A donor in a square quantum well in a strong magnetic field

A unit charge sits at the origin, and the electron is kept to 0 < z < 1 by hard walls, with no image forces. In effective atomic units the nonrelativistic electron has H = ½(p + A)² − 500 − 1/r, with A = 500(−y, x, 0), so B = 1000, and the lowest Landau level is at 0. In the 3D continuum, enclose E, the lowest level with L_z = −2.

Bounds, including those on constants and percentages, are rounded outwards (lower ones down, upper ones up), as are the least and greatest depths. Gaps and percentages come from the printed numbers.

Since 1/r ≤ 1/z, one-dimensional hydrogen gives E ≥ −1/2. Binding is measured from the empty well's lowest level, ½π² ≈ 4.934802.

The Landau level n costs 1000n. Let Vₙ(z) be the attraction's element between levels 0 and n. A unit charge at the origin has V₀ = √500·[(3 − 4ζ² + 4ζ⁴)g + 6ζ − 4ζ³]/8, with ζ = √500·|z| and g = √π exp(ζ²) erfc ζ. That peaks at (3/8)√(500π) ≤ 14.87, where (Vₙ/V₀)² = 1/12, 3/128 and 5/512 for n = 1, 2, 3, and falls as 1/|z| − 0.003/|z|³. On n ≥ 1, a computed matrix norm gives 1/r ≤ 0.53n√B, so the attraction and E use at most 0.53/√1000 + 4.9349/1000 ≤ 0.022 of those levels' cost. Completing the square on them puts E between the lowest levels of the 1D wells V₀ and
  W = V₀ + Y/0.978,  Y = Σ Vₙχₙ over all n ≥ 1.
Freezing z gives χₙ = Vₙ/(1000n), and Schur's test allows the smoothed χₙ = (1000n + ½p_z²)⁻¹Vₙ, taken on the whole line. The table's Y is summed from unrounded Vₙ.
z | axial attraction | V₀ | V₁ | V₂ | frozen Y | smoothed Y
0 | ∞ | 14.9 | 4.29 | 2.3 | 0.022 | 0.018
0.02 | 50.0 | 14.0 | 3.63 | 1.7 | 0.015 | 0.013
0.04 | 25.0 | 12.4 | 2.55 | 1.0 | 0.0071 | 0.0072
0.08 | 12.5 | 9.22 | 1.14 | 0.29 | 0.0013 | 0.0016
0.16 | 6.25 | 5.65 | 0.288 | 0.033 | 8.4e-5 | 9.8e-5
0.4 | 2.50 | 2.45 | 0.0252 | 6.2e-4 | 6.3e-7 | 6.6e-7

The nodes of u″ = −q²u, q² = 2(depth + ε), count the levels below ε. Take ε = 2.3 with the frozen W's greatest depth in each step, and ε = 2.71 with V₀'s least. Start from u(0) = 0, and carry q and u′/u unrounded.
z | greatest | q | final u′/u | least | q | final u′/u
0 to 0.08 | 14.9 | 5.87 | 11.6 | 9.21 | 4.88 | 11.9
0.08 to 0.12 | 9.23 | 4.80 | 7.24 | 7.06 | 4.42 | 7.48
0.12 to 0.16 | 7.08 | 4.33 | 5.02 | 5.64 | 4.09 | 5.23
0.16 to 0.2 | 5.67 | 3.99 | 3.64 | 4.65 | 3.84 | 3.83
0.2 to 0.23 | 4.68 | 3.74 | 2.90 | 4.12 | 3.70 | 3.06
0.23 to 0.27 | 4.14 | 3.59 | 2.13 | 3.56 | 3.54 | 2.28
0.27 to 0.31 | 3.58 | 3.43 | 1.53 | 3.12 | 3.41 | 1.66
0.31 to 0.35 | 3.14 | 3.30 | 1.03 | 2.78 | 3.31 | 1.14
0.35 to 0.4 | 2.8 | 3.19 | 0.487 | 2.45 | 3.21 | 0.585
0.4 to 0.44 | 2.47 | 3.09 | 0.101 | 2.23 | 3.14 | 0.183
0.44 to 0.5 | 2.25 | 3.02 | −0.448 | 1.97 | 3.06 | −0.381
0.5 to 0.56 | 1.98 | 2.93 | −0.994 | 1.76 | 2.99 | −0.945
0.56 to 0.64 | 1.78 | 2.86 | −1.80 | 1.54 | 2.92 | −1.77
0.64 to 0.74 | 1.56 | 2.78 | −3.19 | 1.34 | 2.85 | −3.19
0.74 to 1 | 1.35 | 2.70 | −4600 | 0.997 | 2.72 | 2610 (after a node)
With 0 and 1 nodes, 2.3 ≤ E ≤ 2.71.

With fine steps, and χ₁ to χ_N smoothed and used in the trial f(z)(|0⟩ + Σχₙ|n⟩):
N | lower | upper | gap/binding | seconds
0 | 2.51917 | 2.51940 | 0.0095% | 0.1
1 | 2.51917 | 2.51938 | 0.0087% | 0.1
3 | 2.51917 | 2.51938 | 0.0087% | 0.1
Relative gaps use the electron's binding energy at the best upper bound, 2.415422. The adiabatic approximation, which keeps V₀ alone, has its level between 2.51920 and 2.51940. So the fine steps account for a gap of at most 0.0083%, and that approximation misses at most 0.0096% of the binding. The binding energy is overstated 2.3 times by 1/r ≤ 1/z.

The adiabatic state has ⟨V₀⟩ ≈ 2.50, ⟨z⟩ ≈ 0.47 and √⟨z²⟩ ≈ 0.508 (uncertified), and rms distance from the axis √(6/1000) ≈ 0.0775.

Varying B:
B | lower | upper
1000 | 2.51917 | 2.51938
3000 | 2.44038 | 2.44059
7000 | 2.40881 | 2.40903
15000 | 2.39297 | 2.39320
30000 | 2.38472 | 2.38495